The magnetization curve of the spin-(½, 1, 1) Heisenberg diamond chain

Each cell n ∈ ℤ has spins aₙ, bₙ and cₙ of lengths ½, 1 and 1 (ħ = 1), and

H = H₀ − h Sᶻ_total, with H₀ = Σₙ [aₙ·bₙ + aₙ·cₙ + bₙ·aₙ₊₁ + cₙ·aₙ₊₁ + 1.5 bₙ·cₙ].

Bound M, the ground state's Sᶻ per cell, for h ≥ 0.

Bounds on energies, M and h are rounded outwards (lower ones down, upper ones up). Widths come from the printed bounds.

Let e(h) be the ground-state energy per cell. At h = 2, the translates of

K = 0.65 a₁·b₁ + 0.35 a₂·b₂ + 0.65 a₁·c₁ + 0.35 a₂·c₂ + b₁·a₂ + c₁·a₂ + 1.35 b₁·c₁ + 0.15 b₂·c₂ − 0.7 aᶻ₁ − 1.3 aᶻ₂ − 1.8 bᶻ₁ − 0.2 bᶻ₂ − 1.8 cᶻ₁ − 0.2 cᶻ₂

add up to H. The lowest sectors of K begin at −3.871 for total Sᶻ = 0 (70 states), −4.049 for 1 (61), −4.0912 for 2 (40) and −4.078 for 3 (19). So e(2) ≥ −4.092.

Below, L ≤ e comes in the same way from clusters of up to seven spins, with the best added operator that cancels between translates. These are separate certificates, which are not printed, and L(2) = −4.04 improves on the bound from K. A matrix-product state with ⟨H₀⟩ ≤ ε and magnetization m (both rounded safely) gives e ≤ U = ε − hm, rounded up. Reversing all spins shows that M ≥ 0 for h > 0. A ground state at h is a trial state at h′, so (h′ − h)M ≤ U(h) − L(h′), and the best h′ on each side gives the last column. A cluster certificate proves M = 2.5 for h > 5.001.

h | ε | m | U | L | proved M
0 | −3.24999 | 0 | −3.24999 | −3.25001 | within ±0.00005
0.4 | −3.24999 | 0 | −3.24999 | −3.25001 | 0 to 0.38
0.8 | −2.99999 | 0.5 | −3.39999 | −3.40001 | 0.37 to 0.51
1.2 | −2.99999 | 0.5 | −3.59999 | −3.60001 | 0.49995 to 0.50005
1.6 | −2.99999 | 0.5 | −3.79999 | −3.80001 | 0.49 to 0.61
2 | −2.9999 | 0.5 | −3.9999 | −4.04 | 0.49 to 1.45
2.4 | −0.9742 | 1.5 | −4.5742 | −4.5773 | 1.33 to 1.51
2.8 | −0.9742 | 1.5 | −5.1742 | −5.1773 | 1.492 to 1.507
3.2 | −0.9742 | 1.5 | −5.7742 | −5.7777 | 1.496 to 1.513
3.6 | −0.9742 | 1.5 | −6.3742 | −6.3794 | 1.49 to 1.62
4 | −0.2177 | 1.6929 | −6.9893 | −7.02 | 1.52 to 1.90
4.4 | 0.815 | 1.9395 | −7.7188 | −7.746 | 1.74 to 2.14
4.8 | 1.963 | 2.1884 | −8.5413 | −8.572 | 1.98 to 2.40
5.2 | 3.5 | 2.5 | −9.5 | −9.5 | 2.5

The trial energy −3.24999 exceeds L(0.4) by at most 0.00002, so M ≤ 0.00002/(0.4 − h) below 0.4. For 0 < h ≤ 0.3, this keeps M within 0 to 0.00020. The trial state at h = 0 has, averaged over n, ⟨aₙ·bₙ⟩ = −0.250, ⟨aₙ·cₙ⟩ = −0.250, ⟨bₙ·aₙ₊₁⟩ = −0.250, ⟨cₙ·aₙ₊₁⟩ = −0.250 and ⟨bₙ·cₙ⟩ = −1.500.

The trial energy −2.99999 − 0.5h exceeds L(0.8) by at most 0.00002 and L(2) by at most 0.0401, so 0.5 − 0.00002/(h − 0.8) ≤ M ≤ 0.5 + 0.0401/(2 − h) in between. For 1.1 ≤ h ≤ 1.7, this keeps M within 0.49 to 0.64, where 1/2 is 1/5 of saturation. The trial state at h = 0.8 has, averaged over n, ⟨aᶻₙ⟩ = 0.500, ⟨bᶻₙ⟩ = 0.000, ⟨cᶻₙ⟩ = 0.000, ⟨aₙ·bₙ⟩ = 0.000, ⟨aₙ·cₙ⟩ = 0.000, ⟨bₙ·aₙ₊₁⟩ = 0.000, ⟨cₙ·aₙ₊₁⟩ = 0.000 and ⟨bₙ·cₙ⟩ = −2.000.

The trial energy −0.9742 − 1.5h exceeds L(2.4) by at most 0.0031 and L(3.6) by at most 0.0052, so 1.5 − 0.0031/(h − 2.4) ≤ M ≤ 1.5 + 0.0052/(3.6 − h) in between. For 2.7 ≤ h ≤ 3.3, this keeps M within 1.489 to 1.518, where 3/2 is 3/5 of saturation. The trial state at h = 2.4 has, averaged over n, ⟨aᶻₙ⟩ = −0.390, ⟨bᶻₙ⟩ = 0.945, ⟨cᶻₙ⟩ = 0.945, ⟨aₙ·bₙ⟩ = −0.619, ⟨aₙ·cₙ⟩ = −0.619, ⟨bₙ·aₙ₊₁⟩ = −0.619, ⟨cₙ·aₙ₊₁⟩ = −0.619 and ⟨bₙ·cₙ⟩ = 1.000.

At h = 1.6, the rows 0.8 and 2 give (−3.40001 + 3.79999)/0.8 ≤ M ≤ (−3.79999 + 4.04)/0.4. That interval depends on the cluster (a run of sites in the order a₁, b₁, c₁, a₂, …) as follows. The row a₁…c₂ beats the −4.092 of K on the same cluster, because K has only simple weights and no other added operator.

best of up to three clusters of each length, by the sum of both L | L(0.8) | L(2) | M(1.6) | width, as a part of saturation | time
a₁…a₂ | −3.599 | −4.163 | 0.25 to 0.91 | 26% | 0.09 s
a₁…b₂ | −3.569 | −4.153 | 0.28 to 0.89 | 24% | 0.2 s
a₁…c₂ | −3.40001 | −4.045 | 0.49 to 0.62 | 5.2% | 0.5 s
first table (up to 7 spins) | −3.40001 | −4.04 | 0.49 to 0.61 | 4.8% | 3 s

The rounded table can't prove an exactly flat plateau, but it limits how wide one can be. A state of magnetization M has ⟨H₀⟩ ≥ L + hM for every row of the first table. To be a ground state it must lie at or below every trial energy, which is possible only between the fields listed here for chosen values of M.

M | ⟨H₀⟩ ≥ | lowest h | highest h
0 | −3.25001 | 0 | (−2.99999 + 3.25001)/0.5 ≤ 0.51
1/2 | −3.00001 | (−3.00001 + 3.24999)/0.5 ≥ 0.49 | (−0.9742 + 3.00001)/(1.5 − 0.5) ≤ 2.03
3/2 | −0.9773 | (−0.9773 + 2.99999)/(1.5 − 0.5) ≥ 2.02 | (−0.2177 + 0.9773)/(1.6929 − 1.5) ≤ 3.94